A three-state model of the C4–C5 spin correlation in OHCHCHCHCHCHO, bounded by hand

C₅H₆O₂ is the planar all-trans zigzag OH–CH–CH–CH–CH–CH–O, numbered 1 to 7 in that order. Its chain bonds lie in the yz plane at ±30° to +y, with the even atoms towards +z, and all its angles are 120°, with the zigzag continued by the H on O1. It has O1–C2 = 1.34, C2–C3 = 1.35, C3–C4 = 1.45, C4–C5 = 1.36, C5–C6 = 1.46, C6–O7 = 1.22, O–H = 0.97 and C–H = 1.09 Å. Take the Coulomb Hamiltonian Ĥ of 8 π electrons (44 more are frozen) in 7 orbitals: π₁² π₂² π₃² π₄² of Hartree–Fock (RHF) in cc-pVDZ, and the 3 virtual π combinations closest to the STO-3G space. A is the C4–C5 spin correlation, the scalar product of the π spins on the two atoms. Atomic orbitals are the valence STO-3G functions, projected on the active orbitals and Löwdin-orthogonalized.

Keep only the RHF determinant Φ and the normalized parts π₄² → π₅² of ĤΦ and π₄ → π₅ of AΦ. In that order, rounding defines a finite model. With rows separated by semicolons, the energy above Φ's, in 0.01 Eh, is
H = [0, 6, 0; 6, 56, 1; 0, 1, 31],
and A = −0.2879 + 0.01B, with
B = [0, 5, 8; 5, 28, 1; 8, 1, 17].
Enclose ⟨B⟩ in the lowest eigenvector ψ of H, whose eigenvalue is E₀. Bounds are rounded outwards.

The bounds on s² and 2sΔ, and the second proof's energy U, are rounded up before they are used. Widths and the percentage come from the printed numbers.

Without its first row and column, H has Gershgorin discs that start at 56 − 1 = 55 and 31 − 1 = 30. By interlacing, its second eigenvalue is at least β = 30. The discs of B give −13 ≤ B ≤ 34. A trial vector with mean energy U and variance σ² is within an angle of ψ whose sine s obeys s² ≤ σ²/(σ² + (β − U)²). If B has mean b and variance Δ² in it, splitting ψ along and across it gives b − 2sΔ − s²(b + 13) ≤ ⟨B⟩ ≤ b + 2sΔ + s²(34 − b).

Φ itself has U = b = 0, σ² = 6² = 36 and Δ² = 5² + 8² = 89. So s² ≤ 36/(36 + 30²) ≈ 0.0385, 2sΔ ≤ 3.71, and ⟨B⟩ lies in [−4.3, 5.1].

First-order perturbation theory gives (1, −6/56, 0/31), and 20 times that rounds to v = (20, −2, 0). Then v·v = 404, Hv = (−12, 8, −2) and Bv = (−10, 44, 158), so U = −256/404 ≈ −0.633663, σ² = 212/404 − U² ≈ 0.12322, b = −288/404 ≈ −0.713 and Δ² = 27000/404 − b² ≈ 66.32. So s² ≤ 0.12322/(0.12322 + 30.634²) ≈ 0.000132, 2sΔ ≤ 0.188, and ⟨B⟩ lies in [−0.91, −0.52].

Correcting each entry but the first by its residual over H_ii − U gives (20, −2 − 6.7/56.6, 2/31.6), and 5 times that rounds to v = (100, −11, 0). Then v·v = 10121, Hv = (−66, −16, −11) and Bv = (−55, 192, 789), so U = −6424/10121 ≈ −0.6347199, σ² = 4733/10121 − U² ≈ 0.064772, b = −7612/10121 ≈ −0.752 and Δ² = 662410/10121 − b² ≈ 64.88. So s² ≤ 0.064772/(0.064772 + 30.635²) ≈ 6.91×10⁻⁵, 2sΔ ≤ 0.134, and ⟨B⟩ lies in [−0.89, −0.61].

Correcting each entry but the first by its residual over H_ii − U gives (100, −11 + 23/56.6, 11/31.6), and 5 times that rounds to v = (500, −53, 2). Then v·v = 252813, Hv = (−318, 34, 9) and Bv = (−249, 1018, 3981), so U = −160784/252813 ≈ −0.635979954, σ² = 102361/252813 − U² ≈ 0.00041770, b = −170492/252813 ≈ −0.674 and Δ² = 16946686/252813 − b² ≈ 66.58. So s² ≤ 0.00041770/(0.00041770 + 30.636²) ≈ 4.46×10⁻⁷, 2sΔ ≤ 0.0109, and ⟨B⟩ lies in [−0.686, −0.663].

A second proof needs no gap. If H + λB − L is positive, its mean in ψ gives λ⟨B⟩ ≥ L − E₀ ≥ L − U, with U = −0.63597 from the last v. Each L is just under the lowest eigenvalue of H + λB, found numerically, at the best of 12 round λ of each sign. For λ = 0.005 and L = −0.63947 that matrix is [0.63947, 6.025, 0.04; 6.025, 56.77947, 1.005; 0.04, 1.005, 31.72447]. Eliminating from the last row up, exactly but shown rounded, leaves [0.63942, 6.023733; 6.023733, 56.747633], and finally 0.63942 − 6.023733²/56.747633 ≈ 3×10⁻⁶. All pivots are positive, so ⟨B⟩ ≥ (−0.63947 + 0.63597)/0.005 = −0.7.

For λ = −0.005 and L = −0.63263 that matrix is [0.63263, 5.975, −0.04; 5.975, 56.49263, 0.995; −0.04, 0.995, 31.54763]. Eliminating from the last row up, exactly but shown rounded, leaves [0.632579, 5.976262; 5.976262, 56.461248], and finally 0.632579 − 5.976262²/56.461248 ≈ 9×10⁻⁶. All pivots are positive, so ⟨B⟩ ≤ (−0.63263 + 0.63597)/(−0.005) = −0.668.

The first proof's best interval is 1.4 times narrower than the second's. Together they put ⟨B⟩ in [−0.686, −0.668], and this model's ⟨A⟩ in [−0.29476, −0.29458]. Diagonalization (uncertified) gives E₀ = −0.63599, a second eigenvalue of 31.0 against β = 30, and ⟨B⟩ = −0.685, of whose size the width is 2.6%. With all ¹A′ states of these orbitals, ⟨A⟩ would be −0.410; the bounds cover neither the truncation nor the rounding.